Bounds on ground-state correlations in the extended Hubbard model on the triangular necklace at n = 7/6

Spin-½ electrons move on an infinite one-dimensional lattice with sites A, B and C in each cell. Each cell's bonds, with the far end's cell offset in brackets, are of three types:
  α (in triangles): A–B, A–C
  β (in triangles): B–C
  γ (backbone): A–A(1)
Coordination numbers are 4 for A, and 2 for B and C.

  H = Σ_bonds [−t T_ij + V n_i n_j] + Σ_sites U d_i,

with T_ij = Σ_σ (c†_iσ c_jσ + h.c.), n_i = n_i↑ + n_i↓ and d_i = n_i↑ n_i↓. Here t = 1, V = 1.5 and U = 12. There are n = 7/6 electrons per site, or 7/2 per cell, and e is the ground-state energy per site. What can be proved about ⟨d(B0)⟩ and ⟨S(A0)·S(A1)⟩, with S_i the spin at i, and about other local means, in any ground state averaged over the translations and point symmetries of H? Sites are named by position, so B1 is site B of cell 1.

Bounds and proved ranges are rounded outwards (lower ends down, upper ends up). Percentages and ratios come from the printed numbers.

Averaging also over spin rotations changes none of the means bounded here. The state's expectation values (moments) have the given density, and obey four more kinds of constraint. Minimizing and maximizing a mean over all symmetric moments that do so is a semidefinite program, whose dual certifies the range.

Positivity: ⟨O†O⟩ ≥ 0 for every O on one bond, and for all linear combinations of the following. Operators are taken from windows: those of radius 0 to 4, counted in bonds, around the site B0 hold 1, 3, 5, 11 and 17 sites. The largest supplies c_i; b_i. That of radius 2 supplies S_i; {n_i, n_i²}; c_i c_i; c†_i c_j; c_i c_j; ñ_i c_j; S_i c_j; c†_i c_j c_j; S_i S_j; S_i c_l. Here a pair i, j is a bond; l is two bonds from i; ñ_i = n_i − 1; b_iσ = (2n_i,−σ − 1)c_iσ. Adjoints and all spin components are included. Positivity is also imposed for all O on the sites A0 B0 C0 A1. These involve 848 moments and give e ≥ 3.9909.

Energy: a ground state lies below every trial state. Uncorrelated sites, filled at random so as to minimize just the on-site terms, have energy 85/18. A Hartree–Fock state in a doubled cell (local spins up to 0.48, a net spin of 0.20 per site, densities that differ by up to 0.43 on equivalent sites) gives e ≤ 4.1162. Matrix-product states of bond dimension 16, 40 and 100 give e ≤ 4.0559, 4.0455 and 4.0441. So the moments' energy is held below 4.0441.

Stationarity: ⟨[H, O]⟩ = 0 for every number-conserving O. A search among O of low degree gave 15 independent equations with no new moments, raising the bound to 3.9949. Examples follow. We write P_ij = c†_i↑ c†_i↓ c_j↓ c_j↑ + h.c., X_ij = Σ_σ (c†_iσ c_jσ + h.c.) n_i,−σ, Y_ij = Σ_σ (c†_iσ c_jσ + h.c.)(n_i,−σ − n_j,−σ)², S_ij = ½ c†_i σ c_j + h.c. (σ being the Pauli matrices) and R_kij = c†_k↑ c†_k↓ (c_i↓ c_j↑ + c_j↓ c_i↑) + h.c.
O = Σ_σ c†_iσ c_jσ − h.c., with i = B0, j = A0, gives after merging equivalent terms
  −2⟨n(A0)⟩ + 2⟨n(B0)⟩ − ⟨T(A0,B0)⟩ − 10.5⟨X(A0,B0)⟩ + 10.5⟨X(B0,A0)⟩ + ⟨T(B0,C0)⟩ + 2⟨T(B0,A1)⟩ − 3⟨n(A1) T(A0,B0)⟩ = 0.
From the best trial state's unrounded means these terms are about −2.07844, 2.46078, −0.58166, −3.50207, 5.23226, 0.46075, −0.15548 and −1.83639, with sum −0.00025. Without stationarity, the moments found at the lowest and highest ⟨d(B0)⟩ make it −1.28 and 1.37.
O = Σ_σ n_i,−σ c†_iσ c_jσ − h.c., with i = C0, j = B0, gives after merging equivalent terms
  4⟨d(B0)⟩ + ⟨X(B0,A0)⟩ − ⟨n(B0) n(C0)⟩ + 4⟨S(B0)·S(C0)⟩ + 2⟨P(B0,C0)⟩ + 5.25⟨Y(B0,C0)⟩ − 0.5⟨n(B0) T(A0,C0)⟩ + 2⟨S(B0)·S(A0,C0)⟩ + ⟨R(B0,A0,C0)⟩ = 0.
From the best trial state's unrounded means these terms are about 0.933, 0.498, −1.460, 0.528, −0.001, 0.00005, −0.294, −0.210 and 0.006, which cancel to three decimals. Without stationarity, the moments found at the lowest and highest ⟨d(B0)⟩ make it −0.10 and 0.04.

Stability: the state is a ground state of H − μN for some chemical potential μ, so ⟨O†[H − μN, O]⟩ ≥ 0. This is imposed for linear combinations of one-site operators from the window of radius 2. Since μ is unknown, they have to conserve N. For Hermitian O it is the sum rule ⟨[O, [H, O]]⟩ ≥ 0:
  O = d(B0) gives ⟨X(B0,A0)⟩ + ⟨X(B0,C0)⟩ ≥ 0;
  O = n(B0) gives ⟨T(A0,B0)⟩ + ⟨T(B0,C0)⟩ ≥ 0.

The table has the proved ranges as constraints are added, and then as some are weakened again.
constraints | ⟨d(B0)⟩ | ⟨S(A0)·S(A1)⟩ | seconds
single bonds and energy | 0.032 to 0.531 | −0.748 to 0.248 | 0.1
positivity and energy | 0.167 to 0.285 | −0.443 to 0.073 | 9
+ stationarity | 0.200 to 0.258 | −0.430 to 0.066 | 9
+ stability | 0.200 to 0.258 | −0.430 to 0.066 | 9
all four, with the mean-field ceiling 4.1162 | 0.173 to 0.276 | −0.464 to 0.193 | 8
no energy ceiling | 0.018 to 0.733 | −0.480 to 0.248 | 7
no energy ceiling and no stability | 0.008 to 0.853 | −0.482 to 0.250 | 8
For ⟨d(B0)⟩, stationarity narrows the range by 51%. With no ceiling it is 12 times as wide, and there stability cuts 15% of the range. For ⟨S(A0)·S(A1)⟩, stationarity narrows the range by 3.9%. With no ceiling it is 1.5 times as wide.

With all constraints, the proved ranges are these, beside uncertified values.
mean | bonds apart | proved range | best trial state | mean field
⟨n(B0)⟩ | 0 | 1.195 to 1.253 | 1.230 | 1.232
⟨n(A0)⟩ | 0 | 0.995 to 1.110 | 1.039 | 1.035
⟨d(B0)⟩ | 0 | 0.200 to 0.258 | 0.233 | 0.237
⟨d(A0)⟩ | 0 | 0.056 to 0.170 | 0.098 | 0.072
⟨T(A0,A1)⟩ | 1 | 0.383 to 0.798 | 0.519 | 0.387
⟨T(A0,B0)⟩ | 1 | 0.279 to 0.712 | 0.582 | 0.393
⟨T(B0,C0)⟩ | 1 | 0.279 to 0.803 | 0.461 | 0.550
⟨T(B0,A1)⟩ | 2 | −0.251 to 0.127 | −0.078 | −0.030
⟨S(A0)·S(A1)⟩ | 1 | −0.430 to 0.066 | −0.160 | −0.210
⟨S(B0)·S(C0)⟩ | 1 | −0.364 to 0.147 | 0.132 | 0.010
⟨S(A0)·S(B0)⟩ | 1 | −0.277 to 0.079 | −0.137 | −0.029
⟨S(B0)·S(A1)⟩ | 2 | −0.297 to 0.157 | 0.031 | 0.010
⟨n(B0) n(C0)⟩ | 1 | 1.381 to 1.512 | 1.460 | 1.461
⟨n(A0) n(A1)⟩ | 1 | 0.937 to 1.183 | 1.051 | 1.050
⟨n(A0) n(B0)⟩ | 1 | 1.205 to 1.287 | 1.243 | 1.253
⟨n(B0) n(A1)⟩ | 2 | 1.221 to 1.335 | 1.273 | 1.266

The sign of the spin correlation is left open for ⟨S(A0)·S(A1)⟩, ⟨S(B0)·S(C0)⟩, ⟨S(A0)·S(B0)⟩ and ⟨S(B0)·S(A1)⟩. The ranges prove, for instance, ⟨n(B0)⟩ > ⟨n(A0)⟩, ⟨d(B0)⟩ > ⟨d(A0)⟩, ⟨n(B0) n(C0)⟩ > ⟨n(A0) n(A1)⟩ and ⟨n(B0) n(C0)⟩ > ⟨n(A0) n(B0)⟩. They exclude none of the mean-field values. The energy itself is known to 7.3% of the 0.6781 gained over the uncorrelated sites: 3.9949 ≤ e ≤ 4.0441.